A one-dimensional cluster A₂B₂C with contact forces

The real line holds two bosons A of mass 1, two bosons B of mass 3 and one particle C of mass 3. H = Σpᵢ²/2mᵢ + Σgᵢⱼδ(xᵢ − xⱼ) over ten pairs (ħ = 1), where g(AA) = −1, g(AB) = −2, g(AC) = 1, g(BB) = −1 and g(BC) = −4. Is A₂B₂C stable, and where is the bottom E of its spectrum?

Decimal bounds, including those on the margin of stability, are rounded outwards (lower ones down, upper ones up). Percentages come from the printed bounds.

A pair of reduced mass μ has the cusp exp(−κ|x|), with κ = −μg: κ(AA) = 1 × 1/2 = 1/2, κ(AB) = 2 × 3/4 = 3/2, κ(AC) = −1 × 3/4 = −3/4, κ(BB) = 1 × 3/2 = 3/2 and κ(BC) = 4 × 3/2 = 6. So A₂ is bound at −½ × 1/2 × 1 = −1/4, AB is bound at −½ × 3/2 × 2 = −3/2, B₂ is bound at −½ × 3/2 × 1 = −3/4 and BC is bound at −½ × 6 × 4 = −12.

Hall–Post: the internal kinetic energy is the sum of the pairs' relative ones with weights (mᵢ + mⱼ)/11, and each weight divides that pair's energy. Dropping the AC repulsion leaves E ≥ −(1/4)/(2/11) − 4 × (3/2)/(4/11) − (3/4)/(6/11) − 2 × 12/(6/11) = −253/4 = −63.2500.

Barta: E is at least the least Hψ/ψ of any positive ψ. The product ψ of the ten cusps cancels every δ, and decays in each gap at the rate a = Σκ of the pairs spanning it. With vᵢ = −∂ᵢ ln ψ/mᵢ, the 16 orderings up to reflection have
ordering | a | v | Hψ/ψ = −Σ½mv² | probability, rounded to sum to 1
AABBC | 11/4, 9/2, 9, 21/2 | −11/4, −7/4, −3/2, −1/2, 7/2 | −439/16 | 0.1515
AABCB | 11/4, 9/2, 9, 21/2 | −11/4, −7/4, −3/2, −1/2, 7/2 | −439/16 | 0.1515
AACBB | 11/4, 9/2, 18, 21/2 | −11/4, −7/4, −9/2, 5/2, 7/2 | −1015/16 | 0.0757
ABABC | 11/4, 41/4, 9, 21/2 | −11/4, −5/2, 5/4, −1/2, 7/2 | −523/16 | 0.0665
ABACB | 11/4, 41/4, 9, 21/2 | −11/4, −5/2, 5/4, −1/2, 7/2 | −523/16 | 0.0665
ABBAC | 11/4, 41/4, 59/4, 21/2 | −11/4, −5/2, −3/2, 17/4, 7/2 | −703/16 | 0.0406
ABBCA | 11/4, 41/4, 59/4, 11/4 | −11/4, −5/2, −3/2, 4, 11/4 | −709/16 | 0.1549
ABCAB | 11/4, 41/4, 41/4, 21/2 | −11/4, −5/2, 0, −1/4, 7/2 | −505/16 | 0.0584
ABCBA | 11/4, 41/4, 41/4, 11/4 | −11/4, −5/2, 0, 5/2, 11/4 | −421/16 | 0.1115
ACABB | 11/4, 59/4, 18, 21/2 | −11/4, −4, −13/4, 5/2, 7/2 | −973/16 | 0.0231
ACBAB | 11/4, 59/4, 41/4, 21/2 | −11/4, −4, 3/2, −1/4, 7/2 | −793/16 | 0.0406
BAABC | 21/2, 41/4, 9, 21/2 | −7/2, 1/4, 5/4, −1/2, 7/2 | −607/16 | 0.0174
BAACB | 21/2, 41/4, 9, 21/2 | −7/2, 1/4, 5/4, −1/2, 7/2 | −607/16 | 0.0174
BABAC | 21/2, 41/4, 59/4, 21/2 | −7/2, 1/4, −3/2, 17/4, 7/2 | −787/16 | 0.0106
BACAB | 21/2, 41/4, 41/4, 21/2 | −7/2, 1/4, 0, −1/4, 7/2 | −589/16 | 0.0077
BBAAC | 21/2, 18, 59/4, 21/2 | −7/2, −5/2, 13/4, 17/4, 7/2 | −967/16 | 0.0061
The least value, in AACBB, proves E ≥ −1015/16 = −63.4375. The probabilities go as 1/Πa, halved for ABCBA and BACAB with no separate mirror image, and averaging with their unrounded values gives E ≤ −36.7998.

The v need not be a gradient. Squaring ∂ᵢ + mᵢvᵢ proves E ≥ −max Σ½mv² whenever the separation speeds of two neighbours, before and after their exchange, add up to at least −2g: 2 for AA, 4 for AB, −2 for AC, 2 for BB and 8 for BC. The optimum rounds to this, with v reversed and negated in mirror images.
ordering | v | Σ½mv²
AABBC | −3.35, −2.35, −1.61, −0.61, 4.11 | 38.15695
AABCB | −3.36, −2.36, −2.32, 0.48, 3.76 | 38.0552
AACBB | −2.46, −1.46, −3.37, 1.83, 2.83 | 38.16365
ABABC | −3.46, −2.55, 0.71, −0.36, 3.83 | 38.18935
ABACB | −3.3, −2.8, 1.16, −0.14, 3.67 | 38.11055
ABBAC | −3.32, −2.2, −1.2, 3.87, 3.23 | 38.069
ABBCA | −3.05, −2.25, −1.25, 3.72, 2.36 | 38.13115
ABCAB | −3.07, −3.02, 0.51, −0.19, 3.59 | 38.1334
ABCBA | −3.25, −3.03, 0, 3.03, 3.25 | 38.1052
ACABB | −2.13, −3, −3.09, 1.87, 2.87 | 38.1432
ACBAB | −2.39, −3.47, 1, 0.04, 3.24 | 38.1646
BAABC | −3.47, −0.38, 0.62, −0.23, 3.63 | 38.17045
BAACB | −3.44, 0.06, 1.06, −0.54, 3.6 | 38.1914
BABAC | −3.24, −0.36, −0.94, 3.91, 2.99 | 38.1908
BACAB | −3.55, 0.4, 0, −0.4, 3.55 | 37.9675
BBAAC | −2.86, −1.86, 2.72, 3.72, 2.59 | 38.13935
In ABBCA, for instance, AB has 0.8 + 3.2 = 4 with BABCA, BB has 2 × 1 = 2, BC has 4.97 + 3.03 = 8 with ABCBA and CA has −1.36 − 0.64 = −2 with ABBAC. Hence E ≥ −38.1914.

For an upper bound, let the rate in a gap depend freely on the two groups that it separates: a = 3 for A–AB₂C, 10.5 for B–A₂BC, 11.2 for C–A₂B₂, 5.1 for A₂–B₂C, 10.8 for AB–ABC, 14.2 for AC–AB₂, 16.3 for B₂–A₂C and 10.3 for BC–A₂B.
ordering | probability, rounded to sum to 1 | v | Σ½mv² | contacts Σga
AABBC | 0.1286 | −3, −2.1, −26/15, −0.3, 56/15 | 32.25 | −3 − 10.2 − 10.3 − 44.8 = −68.3
AABCB | 0.1372 | −3, −2.1, −26/15, −1/15, 3.5 | 29.59 | −3 − 10.2 − 41.2 − 42 = −96.4
AACBB | 0.0867 | −3, −2.1, −56/15, 29/15, 3.5 | 51.59 | −3 + 5.1 − 65.2 − 10.5 = −73.6
ABABC | 0.0607 | −3, −2.6, 0.5, −0.3, 56/15 | 35.81 | −6 − 21.6 − 20.6 − 44.8 = −93
ABACB | 0.0648 | −3, −2.6, 0.5, −1/15, 3.5 | 33.15 | −6 − 21.6 + 10.3 − 42 = −59.3
ABBAC | 0.0440 | −3, −2.6, −17/15, 3, 56/15 | 41.97 | −6 − 10.8 − 28.4 + 11.2 = −34
ABBCA | 0.1644 | −3, −2.6, −17/15, 56/15, 3 | 41.97 | −6 − 10.8 − 56.8 + 3 = −70.6
ABCAB | 0.0618 | −3, −2.6, 0, 0.3, 3.5 | 33.06 | −6 − 43.2 + 10.8 − 21 = −59.4
ABCBA | 0.1081 | −3, −2.6, 0, 2.6, 3 | 29.28 | −6 − 43.2 − 43.2 − 6 = −98.4
ACABB | 0.0311 | −3, −56/15, −2.1, 29/15, 3.5 | 51.59 | 3 + 14.2 − 32.6 − 10.5 = −25.9
ACBAB | 0.0470 | −3, −56/15, 17/15, 0.3, 3.5 | 45.75 | 3 − 56.8 − 21.6 − 21 = −96.4
BAABC | 0.0174 | −3.5, −0.3, 0.5, −0.3, 56/15 | 39.59 | −21 − 10.8 − 20.6 − 44.8 = −97.2
BAACB | 0.0185 | −3.5, −0.3, 0.5, −1/15, 3.5 | 36.93 | −21 − 10.8 + 10.3 − 42 = −63.5
BABAC | 0.0126 | −3.5, −0.3, −17/15, 3, 56/15 | 45.75 | −21 − 21.6 − 28.4 + 11.2 = −59.8
BACAB | 0.0088 | −3.5, −0.3, 0, 0.3, 3.5 | 36.84 | −21 + 10.8 + 10.8 − 21 = −20.4
BBAAC | 0.0083 | −3.5, −29/15, 2.1, 3, 56/15 | 51.59 | −10.5 − 32.6 − 14.2 + 11.2 = −46.1
The unrounded entries give E ≤ −37.3853, and sums of 3, 8 and 24 such functions, with identical particles told apart and then symmetrized, give −37.4924, −37.6206 and −37.6898 (3.0 s).

Against E ≤ −37.6898, relative gaps are 68% for Hall–Post, 68% for Barta and 1.2% for the unrounded v, whose bound is −38.1292 (20 ms). Dropping the AC repulsion lowers that to −42.397. Uncertified, the optimum's multipliers (and the trial state) give probability 0.178 (0.168) to ABBCA, 0.121 (0.135) to AABCB and 0.110 (0.118) to AABBC, the trial state's three likeliest orderings, while ⟨δ⟩ is 1.56 (1.57) for AA, 2.34 (2.33) for AB, 1.86 (1.96) for AC, 4.69 (4.85) for BB and 6.87 (6.78) for BC.

The same bound on the fragments gives thresholds of at least −33.1036 for A + AB₂C, at least −29.7656 for A₂ + B₂C, −16 for BC + A₂B, at least −14.1685 for AB + ABC, at least −14.0566 for B + A₂BC, at least −11.3224 for C + A₂B₂, at least −5.1208 for AC + AB₂ and at least −1.0000 for B₂ + A₂C. So A₂B₂C is stable, by at least 4.5862, or about 12% of |E|.